Stretching zero-point energy of 1,1-difluoroethane

Consider the 7 bonds of 1,1-difluoroethane (SMILES CC(F)F), leaving out all other motion: 1 and 2 are C–F (1.363 Å, a = 2.06 Å⁻¹); 3 is C–C (1.507 Å, a = 1.81 Å⁻¹); 4 is C–H (1.106 Å, a = 1.96 Å⁻¹); 5 and 6 are C–H (1.100 Å, a = 1.92 Å⁻¹); 7 is C–H (1.100 Å, a = 1.92 Å⁻¹). With Δrᵢ a bond's extension and aᵢ its Morse parameter, let xᵢ = aᵢΔrᵢ ∈ ℝ, pᵢ = −i∂/∂xᵢ and yᵢ = 1 − exp(−xᵢ). Wilson's kinetic matrix and B3LYP/def2-SVP force constants, rounded and without couplings under 0.4%, give symmetric matrices g and f. In cm⁻¹, H = p·gp + y·fy, with

p·gp = 9.73(p₁² + p₂²) + 9.2p₃² + 69.7p₄² + 66.8(p₅² + p₆² + p₇²) − 3.6(p₁p₂ + p₁p₃ + p₂p₃) − 3.4(p₁p₄ + p₂p₄ + p₃p₅ + p₃p₆ + p₅p₆ + p₅p₇ + p₆p₇) − 4p₃p₄ − 3.2p₃p₇,
y·fy = 35300(y₁² + y₂²) + 36500y₃² + 33700y₄² + 36700(y₅² + y₆² + y₇²) + 9400y₁y₂ + 5500(y₁y₃ + y₂y₃) + 3000(y₁y₄ + y₂y₄) + 1200y₃y₄ + 660y₃y₇.

Bound its lowest eigenvalue E. All claims are about this model, not about experiment.

Bounds, including any figure marked "at least", are rounded outwards (lower ones down, upper ones up); within lower bounds, ε and d·η/2 are rounded up, and the bonds' energies down. The percentages below come from the printed numbers.

Uncoupled, each bond would be a Morse oscillator with energy √(gᵢᵢfᵢᵢ) − gᵢᵢ/4, in all 2·583.630 + 577.183 + 1515.184 + 2·1549.046 + 1549.046 = 7906.765. Since |2gᵢⱼpᵢpⱼ| ≤ ε(gᵢᵢpᵢ² + gⱼⱼpⱼ²) for ε = |gᵢⱼ|/√(gᵢᵢgⱼⱼ), and likewise for f, paying for the cross terms leaves the shares (0.558, 0.558, 0.336, 0.789, 0.879, 0.879, 0.883) of the gᵢᵢ and (0.745, 0.745, 0.818, 0.894, 1, 1, 0.99) of the fᵢᵢ. So E ≥ 2·376.5 + 303.02 + 1273.42 + 2·1453.28 + 1449.18 = 6685.18, and with one quantum in bond 3 the next level is at least 7286.6.

Completing a square with any vector field F(x) gives p·gp ≥ div F − F·g⁻¹F. Take F = N(y − η) for a matrix N with diagonal d, so that div F = Σdᵢ(1 − yᵢ), and put η = f⁻¹d/2. What remains is a quadratic form, and

E ≥ tr N − d·η/2 whenever f − Nᵀg⁻¹N ⪰ 0.

For N = diag(476.7, 476.7, 361.8, 1441.3, 1479, 1479, 1484.7) that matrix has the pivots 9420, 9190, 19200, 2250, 3150, 2320, 0.204, and E ≥ 7199.2 − 62.86. The choice N = √(gf) makes the matrix vanish. Its trace is half the sum of the harmonic frequencies 986.7, 1188.0, 1229.9, 3053.4, 3061.2, 3171.1, 3171.1, which before their rounding is at least 7930.70. It has d = (570.50, 570.50, 563.60, 1530.57, 1565.19, 1565.19, 1565.16) and η = (0.00587, 0.00587, 0.00628, 0.0221, 0.0213, 0.0213, 0.0213), whose unrounded values give d·η/2 ≤ 72.04.

From above, take the product of exp(−bᵢ(1 − mᵢ)xᵢ + bᵢyᵢ), with b = (60.23, 60.23, 62.99, 21.99, 23.44, 23.44, 23.44) and means ⟨y⟩ = m = (0.00605, 0.00605, 0.00647, 0.0221, 0.0213, 0.0213, 0.0213). Its energy is 3918.45 (kinetic) + 3918.24 (variances) + 72.36 (m·fm). Ritz's method multiplies it by polynomials in y. Each distance below is to the best opposite bound, 7858.66 or 7858.85, relative to the anharmonic correction 72.04.

method | bound | distance | time
N diagonal | ≥ 7136.34 | 1000% | 30 ms
N on bonds that meet (31 entries) | ≥ 7857.4 | 2.0% | 30 ms
N full (49 entries) | ≥ 7858.66 | 0.26% | 20 ms
degree 0 (1 function) | ≤ 7909.1 | 70% | 40 ms
degree 2 (36 functions) | ≤ 7861.4 | 3.8% | 50 ms
degree 4 (330 functions) | ≤ 7859.00 | 0.47% | 70 ms
degree 6 (1716 functions) | ≤ 7858.86 | 0.28% | 100 ms
degree 8 (6435 functions) | ≤ 7858.85 | 0.26% | 300 ms

Temple's inequality cannot start, since 7286.6 is 572 below the trial energy. So 7858.66 ≤ E ≤ 7858.85 for 1,1-difluoroethane, and the uncoupled value is too high by at least 47.

Forcing some entries of N to zero, and maximizing its trace again, shows what the 5 kinds of pair with the largest |NᵢⱼNⱼᵢ| are worth; the loss is the fall in the lower bound. Couplings are relative to the geometric mean of the diagonal, and the correlation of the y's is the Ritz state's.

pairs | bonds | in g | in f | correlation | loss
(1,3) (2,3) | C–F, C–C | −0.190 | 0.077 | −0.132 | 120
(3,5) (3,6) | C–C, C–H | −0.069 | 0 | −0.031 | 79
(3,4) | C–C, C–H | −0.079 | 0.017 | −0.040 | 56
(1,2) | C–F, C–F | −0.185 | 0.133 | −0.159 | 42
(3,7) | C–C, C–H | −0.065 | 0.009 | −0.034 | 39

For other masses, recalculate the full N, and the Ritz value at degree 8 with b and m adapted to the new g. A deuteron on bond 4 makes g₄₄ = 37.6 and 7455.56 ≤ E ≤ 7455.76. A deuteron on bond 5 makes g₅₅ = 35.99 and 7448.79 ≤ E ≤ 7448.98. A deuteron on bond 7 makes g₇₇ = 35.99 and 7448.80 ≤ E ≤ 7448.99. These brackets do not decide which site is lowest.

Gaps and ratios use the printed bounds unless stated. Intermediate decimals and uncertified values are each rounded from full precision. The final lower bound is that of the full N, kept to eight decimals.